Stretching zero-point energy of (E)-1-chloropropene

Consider the 8 bonds of (E)-1-chloropropene (SMILES C/C=C/Cl), leaving out all other motion: 1 is C–Cl (1.744 Å, a = 1.72 Å⁻¹); 2 is C–C (1.335 Å, a = 1.86 Å⁻¹); 3 is C–C (1.500 Å, a = 1.75 Å⁻¹); 4 is C–H (1.093 Å, a = 1.93 Å⁻¹); 5 is C–H (1.096 Å, a = 1.92 Å⁻¹); 6 and 7 are C–H (1.104 Å, a = 1.95 Å⁻¹); 8 is C–H (1.101 Å, a = 1.93 Å⁻¹). With Δrᵢ a bond's extension and aᵢ its Morse parameter, let xᵢ = aᵢΔrᵢ ∈ ℝ, pᵢ = −i∂/∂xᵢ and yᵢ = 1 − exp(−xᵢ). Wilson's kinetic matrix and B3LYP/def2-SVP force constants, rounded and without couplings under 0.4%, give symmetric matrices g and f. In cm⁻¹, H = p·gp + y·fy, with

p·gp = 5.58p₁² + 9.72p₂² + 8.6p₃² + 67.5(p₄² + p₈²) + 66.8p₅² + 68.9(p₆² + p₇²) − 5p₁p₂ − 3.6(p₁p₄ + p₃p₈) − 5.1p₂p₃ − 5.6p₂p₄ − 4.8p₂p₅ − 4.4p₃p₅ − 3.4(p₃p₆ + p₃p₇) − 3p₆p₇ − 3.3(p₆p₈ + p₇p₈),
y·fy = 31800y₁² + 71300y₂² + 40200y₃² + 37900y₄² + 37600y₅² + 34300(y₆² + y₇²) + 35900y₈² + 6800y₁y₂ + 1200y₁y₄ + 3900y₂y₃ + 760y₂y₄ + 840y₂y₅ + 1000y₃y₅ + 1700(y₃y₆ + y₃y₇) + 900y₃y₈ + 550y₆y₇ + 300(y₆y₈ + y₇y₈).

Bound its lowest eigenvalue E. All claims are about this model, not about experiment.

Bounds, including any figure marked "at least", are rounded outwards (lower ones down, upper ones up); within lower bounds, ε and d·η/2 are rounded up, and the bonds' energies down. The percentages below come from the printed numbers.

Uncoupled, each bond would be a Morse oscillator with energy √(gᵢᵢfᵢᵢ) − gᵢᵢ/4, in all 419.846 + 830.058 + 585.830 + 1582.578 + 1568.128 + 2·1520.068 + 1539.804 = 9566.380. Since |2gᵢⱼpᵢpⱼ| ≤ ε(gᵢᵢpᵢ² + gⱼⱼpⱼ²) for ε = |gᵢⱼ|/√(gᵢᵢgⱼⱼ), and likewise for f, paying for the cross terms leaves the shares (0.567, 0.176, 0.414, 0.797, 0.813, 0.883, 0.883, 0.875) of the gᵢᵢ and (0.91, 0.874, 0.892, 0.974, 0.978, 0.963, 0.963, 0.978) of the fᵢᵢ. So E ≥ 301.79 + 326.07 + 356.41 + 1395.77 + 1399.6 + 2·1402.37 + 1425.26 = 8009.64, and with one quantum in bond 1 the next level is at least 8608.47.

Completing a square with any vector field F(x) gives p·gp ≥ div F − F·g⁻¹F. Take F = N(y − η) for a matrix N with diagonal d, so that div F = Σdᵢ(1 − yᵢ), and put η = f⁻¹d/2. What remains is a quadratic form, and

E ≥ tr N − d·η/2 whenever f − Nᵀg⁻¹N ⪰ 0.

For N = diag(271.5, 489.7, 357.1, 1470.7, 1456.2, 1470.9, 1470.9, 1478.2) that matrix has the pivots 16300, 37900, 22200, 3230, 2790, 2300, 1860, 11.8, and E ≥ 8465.2 − 76.10. The choice N = √(gf) makes the matrix vanish. Its trace is half the sum of the harmonic frequencies 764.4, 1095.3, 1690.2, 3027.8, 3095.4, 3136.2, 3173.2, 3204.7, which before their rounding is at least 9593.60. It has d = (401.91, 811.44, 570.88, 1597.57, 1583.04, 1536.43, 1536.43, 1555.89) and η = (0.00538, 0.00505, 0.00543, 0.0209, 0.0209, 0.0220, 0.0220, 0.0214), whose unrounded values give d·η/2 ≤ 88.42.

From above, take the product of exp(−bᵢ(1 − mᵢ)xᵢ + bᵢyᵢ), with b = (75.49, 85.65, 68.37, 23.7, 23.72, 22.31, 22.31, 23.06) and means ⟨y⟩ = m = (0.00567, 0.00518, 0.00563, 0.021, 0.0209, 0.022, 0.022, 0.0214). Its energy is 4739.59 (kinetic) + 4739.99 (variances) + 88.82 (m·fm). Ritz's method multiplies it by polynomials in y. Each distance below is to the best opposite bound, 9505.18 or 9505.38, relative to the anharmonic correction 88.42.

method | bound | distance | time
N diagonal | ≥ 8389.10 | 1260% | 50 ms
N on bonds that meet (32 entries) | ≥ 9481.5 | 27% | 60 ms
N full (64 entries) | ≥ 9505.18 | 0.23% | 50 ms
degree 0 (1 function) | ≤ 9568.4 | 71% | 70 ms
degree 2 (45 functions) | ≤ 9508.7 | 4.0% | 90 ms
degree 4 (495 functions) | ≤ 9505.55 | 0.42% | 100 ms
degree 6 (3003 functions) | ≤ 9505.38 | 0.23% | 300 ms

Temple's inequality cannot start, since 8608.47 is 897 below the trial energy. So 9505.18 ≤ E ≤ 9505.38 for (E)-1-chloropropene, and the uncoupled value is too high by at least 60.

Forcing some entries of N to zero, and maximizing its trace again, shows what the 5 kinds of pair with the largest |NᵢⱼNⱼᵢ| are worth; the loss is the fall in the lower bound. Couplings are relative to the geometric mean of the diagonal, and the correlation of the y's is the Ritz state's.

pairs | bonds | in g | in f | correlation | loss
(2,3) | C–C, C–C | −0.279 | 0.036 | −0.163 | 170
(1,2) | C–Cl, C–C | −0.339 | 0.071 | −0.204 | 170
(2,4) | C–C, C–H | −0.109 | 0.007 | −0.056 | 100
(2,5) | C–C, C–H | −0.094 | 0.008 | −0.050 | 80
(3,5) | C–C, C–H | −0.092 | 0.013 | −0.049 | 73

For other masses, recalculate the full N, and the Ritz value at degree 6 with b and m adapted to the new g. A deuteron on bond 4 makes g₄₄ = 36.37 and 9082.67 ≤ E ≤ 9082.89. A deuteron on bond 5 makes g₅₅ = 35.99 and 9087.11 ≤ E ≤ 9087.33. A deuteron on bond 6 makes g₆₆ = 37.12 and 9102.76 ≤ E ≤ 9102.97. A deuteron on bond 8 makes g₈₈ = 36.37 and 9097.49 ≤ E ≤ 9097.70. In this model deuterium therefore prefers bond 4 (C–H), by at least 4.2 cm⁻¹.

Gaps and ratios use the printed bounds unless stated. Intermediate decimals and uncertified values are each rounded from full precision. The final lower bound is that of the full N, kept to eight decimals.